7 repelling beads joined by 11 springs

Classical beads a to g move in a plane. Each of the springs ab, ad, ae, bc, bf, cd, ce, de, ef, eg, fg has the energy r²/2, and each of the 21 pairs of beads adds 1/r², r being their distance. Springs can cross. Enclose the lowest energy E₀.

Bounds are rounded outwards (lower ones down, upper ones up), the best c down, and energies in other dimensions up. Unless stated otherwise, gaps come from the printed bounds.

For any w > 0, 1/r² ≥ m(w) − wr²/2 with m = √(2w), and equality at w = 2/r⁴. Giving each pair a weight w leaves Σ m(w) plus a quadratic form in the positions, with the matrix Ω = L − L(w), where L is the springs' graph Laplacian and L(w) that of the weights. So Ω ⪰ 0 proves E₀ ≥ Σ m(w).

Equal weights. The degrees are 3, 3, 3, 3, 5, 3, 2, and det(λ − L) = λ(λ − 3)(λ⁵ − 19λ⁴ + 137λ³ − 465λ² + 735λ − 427). Its lowest nonzero root, 1.4229, must cover the eigenvalue 7w of L(w), so w = 0.2032 (rounded down) and E₀ ≥ 13.38.

Paths. There are 11, 10 pairs at graph distances D = 1, 2. Try w = c/D⁴. By Cauchy–Schwarz a pair's r² is at most D times the sum of r² along a shortest path, so it loads each spring there by c/D³, shared equally among such paths. The loads, divided by c, are
eg: 1 + 3/8 = 1.375
bf ef: 1 + (7/3)/8 = 1.2917
ae ce: 1 + (13/6)/8 = 1.2708
de: 1 + 2/8 = 1.25
ab bc: 1 + (5/3)/8 = 1.2083
fg: 1 + 1/8 = 1.125
ad cd: 1 + (5/6)/8 = 1.1042
Loads up to 1 keep Ω ⪰ 0, so c ≈ 0.7273. The unrounded c gives m ≈ 1.2060, 0.3015 and E₀ ≥ 16.28. Testing Ω directly allows c = 0.8032, for 17.11.

Free weights. E is convex in the Gram matrix of the beads, so its minimum in 6 dimensions is easy to find, and its unrounded distances give the best w, here rounded down.
pairs | D | r | w | m | r in 2D
ab bc | 1 | 1.322 | 0.655 | 1.1446 | 1.10–1.99
ad cd | 1 | 1.237 | 0.853 | 1.3061 | 1.06–1.13
ae ce | 1 | 1.307 | 0.685 | 1.1705 | 0.99–1.49
bf | 1 | 1.335 | 0.629 | 1.1216 | 1.22
de | 1 | 1.257 | 0.8 | 1.2649 | 1.52
ef | 1 | 1.285 | 0.733 | 1.2108 | 1.28
eg | 1 | 1.313 | 0.671 | 1.1584 | 1.37
fg | 1 | 1.227 | 0.883 | 1.3289 | 1.18
ac | 2 | 1.608 | 0.299 | 0.7733 | 1.76
af cf | 2 | 1.916 | 0.148 | 0.5441 | 2.23–2.26
ag cg | 2 | 2.418 | 0.0585 | 0.3421 | 1.97–2.82
bd | 2 | 1.989 | 0.127 | 0.5040 | 1.93
be | 2 | 1.560 | 0.337 | 0.8210 | 1.16
bg | 2 | 2.376 | 0.0627 | 0.3541 | 2.11
df | 2 | 2.418 | 0.0584 | 0.3418 | 2.72
dg | 2 | 2.530 | 0.0488 | 0.3124 | 2.83
Ω has the diagonal 0.302, 0.534, 0.302, 0.26, 1.089, 0.401, 0.218, and exact elimination finds only the positive pivots 0.302, 0.140, 0.005, 0.175, 0.006, 0.005. So E₀ ≥ 18.20. Weights of 14 digits (<0.01 s) give 18.21, and with the best of 150 descents in 2D,
18.21 ≤ E₀ ≤ 19.53.

Relative to the upper bound, the gap is 31% with equal weights, 17% with paths, 12% with the best c and 6.8% with free weights. The relaxed optimum spans 3 dimensions (numerically), with Σx² = 5.31, 2.56, 1.29 along its principal axes. The trial has Σx² = 6.73, 3.19. Of the gap, from unrounded values, 8.7% is the quadratic form Ω, and the tangents lose 91.3%, led by the rows of ab (36.8%), ae (17.2%) and be (11.4%). The best energies found in 1D (27.06) and in 3D (18.22) obey the same bound.